Weighted clusters for the spin-1/2 Heisenberg model on the pendant-spin fluorite net, J = (1, 1, 1)

Spins 1/2 sit on the infinite fluorite net with one extra site hanging from every site. Its 3D cell has six sites (A, B1, B2, C, D1, D2), and B1(−1,0,0) is B1 shifted by (−1,0,0) cells. Each cell's eleven bonds form three symmetry classes:
class 1, J₁ = 1: A–B1, A–B1(−1,0,0), A–B1(0,−1,0), A–B1(0,0,1), A–B2, A–B2(1,0,0), A–B2(0,1,0), A–B2(0,0,−1) (making a connected net)
class 2, J₂ = 1: A–C (to the pendant sites, making dimers)
class 3, J₃ = 1: B1–D2, B2–D1 (to the pendant sites, making dimers)
H = Σ J Sᵢ·Sⱼ counts each bond once, with ħ = 1. Bound the ground-state energy per site, e.

Bounds are rounded outwards (lower ones down, upper ones up). Unless stated otherwise, gaps and percentages come from the printed numbers.

Let c₁, c₂, c₃ be the means of ⟨S·S⟩ over each class. Then e = (4/3)c₁ + (1/6)c₂ + (1/3)c₃. Adding angular momenta shows 2c₁ + c₃ ≥ −5/4 on a three-arm star (B1, A, D2, A(1,0,0)), 3c₁ + c₂ ≥ −3/2 on a four-arm star (A, B1, B2, C, B1(−1,0,0)) and 3c₁ + c₃ ≥ −3/2 on a four-arm star (B1, A, D2, A(1,0,0), A(0,1,0)). Multiplying by 1/6, 1/6 and 1/6 and summing gives e ≥ −0.7084.

Any state bounds e from above. These repeat a unit along the given cell vectors, perhaps with commuting or disjoint gates on top, so that interval arithmetic can evaluate them on the infinite lattice.
optimized unit | repeated by | e ≤
six unentangled spins | (1,0,0) (0,1,0) (0,0,1) | −0.4583
six spins with 11 commuting gates exp(−iθSᶻSᶻ), one a bond, in local axes | (1,0,0) (0,1,0) (0,0,1) | −0.5560
one 16-site and one 8-site cluster | (1,0,0) (1,−2,0) (0,1,2) | −0.5311
one 16-site and one 8-site cluster joined by three 4-site gates | (1,1,1) (1,−1,1) (1,−1,−1) | −0.5475

For Anderson's cluster bound, spread one cell's total couplings, 8 for c₁, 1 for c₂ and 2 for c₃, over the matching terms in a cluster, to make an operator W. Averaged over its symmetry copies, ⟨W⟩ = 6e in the ground state, so e ≥ λ/6 for its lowest eigenvalue λ. The weights can be tuned, and other terms added with weights that cancel over equivalent places, since neither changes that average. These are six of 38 clusters tried with tuned weights, each the best trade-off of bound and simplicity in its size range, except III, picked as a weaker contrast:
I, a class-1 bond with three of its twelve neighbours and one further site: A, B1, C, D2, B2, D1
II, a class-1 bond with six of its twelve neighbours: A, B1, C, D2, B2, A(1,0,0), A(0,1,0), A(0,0,−1)
III, a class-1 square with four of its 20 neighbours: A, B1, A(1,0,0), B2(1,0,0), D2, D1(1,0,0), C, C(1,0,0)
IV, B1 with its five neighbours and five further sites: B1, A, D2, C, A(1,0,0), A(0,1,0), A(0,0,−1), B2(1,0,0), B2(0,1,0), B2(0,0,−1), B2
V, a class-1 bond with eleven of its twelve neighbours: A, B1, C, D2, B2(1,0,0), B2(0,1,0), B2(0,0,−1), A(1,0,0), A(0,1,0), A(0,0,−1), B1(−1,0,0), B1(0,−1,0), B1(0,0,1)
VI, A with its nine neighbours and four further sites: A, B1, B2, B1(−1,0,0), B1(0,−1,0), B1(0,0,1), C, B2(1,0,0), B2(0,1,0), B2(0,0,−1), D1, A(−1,0,0), A(0,−1,0), A(0,0,1)

The table has certified lower bounds on e, with the number of free weights in brackets. The gap is from a row's best bound to the best trial state's energy, relative to that energy's magnitude, 0.5560.
cluster | sites | bonds by class | equal weights | tuned weights | added pair terms | added four-site terms | gap | seconds
I | 6 | 2+1+2 | −0.8205 | none free | none free | none free | 48% | <0.1
II | 8 | 5+1+1 | −0.6908 | −0.6602 (2) | −0.6516 (5) | −0.6516 (13) | 17% | 0.2
III | 8 | 4+2+2 | −0.7445 | none free | none free | none free | 34% | <0.1
IV | 11 | 11+1+1 | −0.7420 | −0.6378 (4) | −0.6370 (9) | −0.6369 (43) | 15% | 0.6
V | 13 | 13+1+1 | −0.7165 | −0.6230 (4) | −0.6113 (12) | −0.6109 (128)* | 9.9% | 44
VI | 14 | 14+1+1 | −0.7078 | −0.6178 (5) | −0.5982 (18) | not run | 7.6% | 4
A * marks a search that stopped early. On VI, tuned weights close 59% of the gap from −0.7078 and added pair terms 13%.

Number the sites of VI from 1 to 14. Each row's terms share its weight evenly.
for | terms | equal weight | mean in a ground state of that W | tuned weight
c₁ | 1–2 | 4/7 | −0.294 | 0.5
c₁ | 1–3 | 4/7 | −0.126 | 1.7
c₁ | 1–4, 1–5, 1–6 | 12/7 | −0.186 | 1.6
c₁ | 1–8, 1–9, 1–10 | 12/7 | −0.294 | 1.6
c₁ | 3–12, 3–13, 3–14 | 12/7 | −0.136 | 2.7
c₁ | 4–12, 5–13, 6–14 | 12/7 | −0.670 | −0.1
c₂ | 1–7 | 1 | −0.428 | 1
c₃ | 3–11 | 2 | −0.687 | 2
Equal weights let c₁ be −0.670 on 4–12 but −0.126 on the equivalent 1–3. Tuning gives these two terms the weights −0.033 and 1.7, and both means become −0.286 in a mixture of the tuned W's lowest states. For total Sᶻ = 0, 1, 2, 3, 4, W's lowest levels are −3.7067, −3.7067, −3.7067, −3.6401, −3.5393, and no other sector goes below the least of them. With these rounded weights, interval Cholesky factorization proves W ≥ −3.7068, so e ≥ −0.6178.

That optimum still tells apart operators that the lattice makes equivalent. Added terms equalize the sets (a), (b) and (c) in turn, each the best of up to four tried, using six of the 13 further free weights.
set | added terms | mean just before its turn | weight
(a) | S·S on 2–4, 2–5, 2–6 | 0.250 | 0.447
(a) | S·S on 3–8, 3–9, 3–10 | 0.197 | −1.341
(a) | S·S on 4–5, 4–6, 5–6 | 0.250 | 0.441
(a) | S·S on 8–9, 8–10, 9–10 | 0.250 | 0.453
(b) | S·S on 2–8, 2–9, 2–10 | 0.227 | 0.453
(b) | S·S on 3–4, 3–5, 3–6 | 0.189 | −1.347
(b) | S·S on 4–9, 4–10, 5–8, 5–10, 6–8, 6–9 | 0.224 | 0.894
(c) | S·S on 2–3 | 0.168 | −0.447
(c) | S·S on 4–8, 5–9, 6–10 | 0.250 | 0.447
The eight earlier weights are now 0.725, 1.335, 2.15, 2.174, 1.629, −0.013, 1, 2. With this rounding, W ≥ −3.5959, so e ≥ −0.5994, a gain of 0.0184. With unrounded weights, the three steps bring 64%, 11% and 25% of the gain. The table's −0.5982 comes from a separate certificate, with all 18 free weights tuned to seven decimals.

The best lower bound is the table's entry for VI with added pair terms, whose certificate isn't printed. So −0.5982 ≤ e ≤ −0.5560, which is 0.0977 to 0.1399 below the unentangled state's −0.4583. Quantum Monte Carlo on 1296 sites at temperature 1/40 gives an uncertified −0.5640 ± 0.0001, 81% of the way from the lower bound to the upper.
uncertified mean | optimum of cluster VI | best trial state | difference × coefficient in e
c₁ | −0.2771 | −0.2607 | 0.0219
c₂ | −0.3476 | −0.3465 | 0.0002
c₃ | −0.5126 | −0.4522 | 0.0201
The last column adds up to 0.0422, which is cluster VI's gap.

Retuning cluster V, without added terms, at other values of J₃ gives these bounds, beside its uncertified means:
J₃ | e ≥ | c₁ | c₂ | c₃
0.25 | −0.5027 | −0.31 | −0.31 | −0.45
0.5 | −0.5414 | −0.31 | −0.33 | −0.47
0.75 | −0.5816 | −0.30 | −0.35 | −0.49
1.25 | −0.6657 | −0.29 | −0.41 | −0.52
1.5 | −0.7097 | −0.28 | −0.44 | −0.54
2 | −0.8022 | −0.25 | −0.50 | −0.57
Used as a trial state at another J₃, the original ground state has energy e + ((1/3)c₃)(J₃ − 1), which can't be below that row's bound. Since e ≤ −0.5560, J₃ = 2 gives c₃ ≥ (−0.8022 + 0.5560)/(1/3) ≥ −0.739 and J₃ = 0.25 gives c₃ ≤ (−0.5027 + 0.5560)/(−0.25) ≤ −0.213.